A sum of squares for two coupled anharmonic coordinates

(a) A particle in two dimensions has H = −∇² + V with V = 9x⁴ + 2x³y + 9y⁴ + x²y/2 (ħ²/2m = 1). E₀ is its lowest energy. Enclose E₀ between a sum of squares and a Gaussian.
(b) As in (a), with V = 9x⁴ + 4x³y + 9y⁴ + x²y/2.
(c) As in (a), with V = 9x⁴ + 9x³y + 9y⁴ + x²y/2.

Bounds are rounded outwards (lower ones down, upper ones up). Gaps and percentages come from the rounded numbers as printed.

(a) For any real vector field W, H = ΣAᵢ†Aᵢ + U with Aᵢ = ∂ᵢ + Wᵢ and U = V + div W − |W|². So E₀ ≥ min U.

W = (2x, 2y) has div W = 4 and |W|² = 4x² + 4y², so
  U = 9x⁴ + 2x³y + 9y⁴ + x²y/2 − 4x² − 4y² + 4
    = 9(x² + xy/9 − y²/12 + y/36 − 2/9)² + (143/16)(4xy/429 + y² + y/429 − 116/429)² + (397/286)(xy − 8y/397 + 70/397)² + (391/794)(y + 105/782)² + 8915/3128
and E₀ ≥ 8915/3128 > 2.85.

Upper bound. Let ψ² be Gaussian with covariance C = [[α, κ], [κ, β]] and mean (x₀, y₀), so that its kinetic energy is tr C⁻¹/4. Here ⟨V⟩ = 9x₀⁴ + 54x₀²α + 27α² + 2x₀³y₀ + 6x₀²κ + 6x₀y₀α + 6ακ + 9y₀⁴ + 54y₀²β + 27β² + x₀²y₀/2 + x₀κ + y₀α/2. With α = 1/6, β = 1/6, κ = 0, x₀ = 0 and y₀ = 0, E₀ ≤ (3/2 + 3/2) + (3/4 + 3/4) = 9/2 = 4.5.

So 2.85 ≤ E₀ ≤ 4.50, a gap of 37% of the zero-point energy. Numerically (uncertified) E₀ ≈ 4.408. On the same scale the lower bound misses it by 35%, and the upper by 2.1%.

(b) W = (2x, 2y) has div W = 4 and |W|² = 4x² + 4y², so
  U = 9x⁴ + 4x³y + 9y⁴ + x²y/2 − 4x² − 4y² + 4
    = 9(x² + 2xy/9 − y²/9 − 1/4)² + (80/9)(xy/40 + y² − 9/32)² + (31/20)(xy + 5x/31 + 25/124)² + (57/124)(x + 31y/57 − 25/228)² + (83/228)(y + 25/332)² + 7075/2656
and E₀ ≥ 7075/2656 > 2.66.

W = (2x + y/8, x/8 + 2y) has div W = 4 and |W|² = 257x²/64 + xy + 257y²/64, so
  U = 9x⁴ + 4x³y + 9y⁴ + x²y/2 − 257x²/64 − xy − 257y²/64 + 4
    = 9(x² + 2xy/9 − y²/36 + y/36 − 257/1152)² + (1295/144)(8xy/1295 + y² + y/1295 − 1523/5920)² + (143/2590)(xy − 144y/143 − 63/88)² + (125/286)(y + 13/320)² + 23985/8192
and E₀ ≥ 23985/8192 > 2.92.

Upper bound. Here ⟨V⟩ = 9x₀⁴ + 54x₀²α + 27α² + 4x₀³y₀ + 12x₀²κ + 12x₀y₀α + 12ακ + 9y₀⁴ + 54y₀²β + 27β² + x₀²y₀/2 + x₀κ + y₀α/2. With α = 1/6, β = 1/6, κ = 0, x₀ = 0 and y₀ = 0, E₀ ≤ (3/2 + 3/2) + (3/4 + 3/4) = 9/2 = 4.5.

So 2.92 ≤ E₀ ≤ 4.50, a gap of 36% of the zero-point energy. Numerically (uncertified) E₀ ≈ 4.400. On the same scale the lower bounds 2.66 and 2.92 miss it by 40% and 34%, and the upper by 2.3%.

(c) W = (3x/2, 3y/2) has div W = 3 and |W|² = 9x²/4 + 9y²/4, so
  U = 9x⁴ + 9x³y + 9y⁴ + x²y/2 − 9x²/4 − 9y²/4 + 3
    = 9(x² + xy/2 − y²/4 + y/36 − 11/72)² + (135/16)(2xy/15 + y² + y/135 − 11/54)² + (21/10)(xy − 4y/63 + 20/63)² + (1/2)(x + y/2)² + (181/504)(y + 47/181)² + 4787/2172
and E₀ ≥ 4787/2172 > 2.20.

W = (2x + y/3, x/3 + 2y) has div W = 4 and |W|² = 37x²/9 + 8xy/3 + 37y²/9, so
  U = 9x⁴ + 9x³y + 9y⁴ + x²y/2 − 37x²/9 − 8xy/3 − 37y²/9 + 4
    = 9(x² + xy/2 − y²/6 + y/36 − 37/162)² + (35/4)(3xy/35 + y² + y/210 − 277/945)² + (24/35)(xy − 3y/16 − 1/8)² + (29/96)(y + 46/261)² + 80/29
and E₀ ≥ 80/29 > 2.75.

Upper bound. Here ⟨V⟩ = 9x₀⁴ + 54x₀²α + 27α² + 9x₀³y₀ + 27x₀²κ + 27x₀y₀α + 27ακ + 9y₀⁴ + 54y₀²β + 27β² + x₀²y₀/2 + x₀κ + y₀α/2. With α = 1/6, β = 1/6, κ = 0, x₀ = 0 and y₀ = 0, E₀ ≤ (3/2 + 3/2) + (3/4 + 3/4) = 9/2 = 4.5.

So 2.75 ≤ E₀ ≤ 4.50, a gap of 40% of the zero-point energy (4.35). Numerically (uncertified) E₀ ≈ 4.351. On the same scale the lower bounds 2.20 and 2.75 miss it by 49% and 37%, and the upper by 3.4%.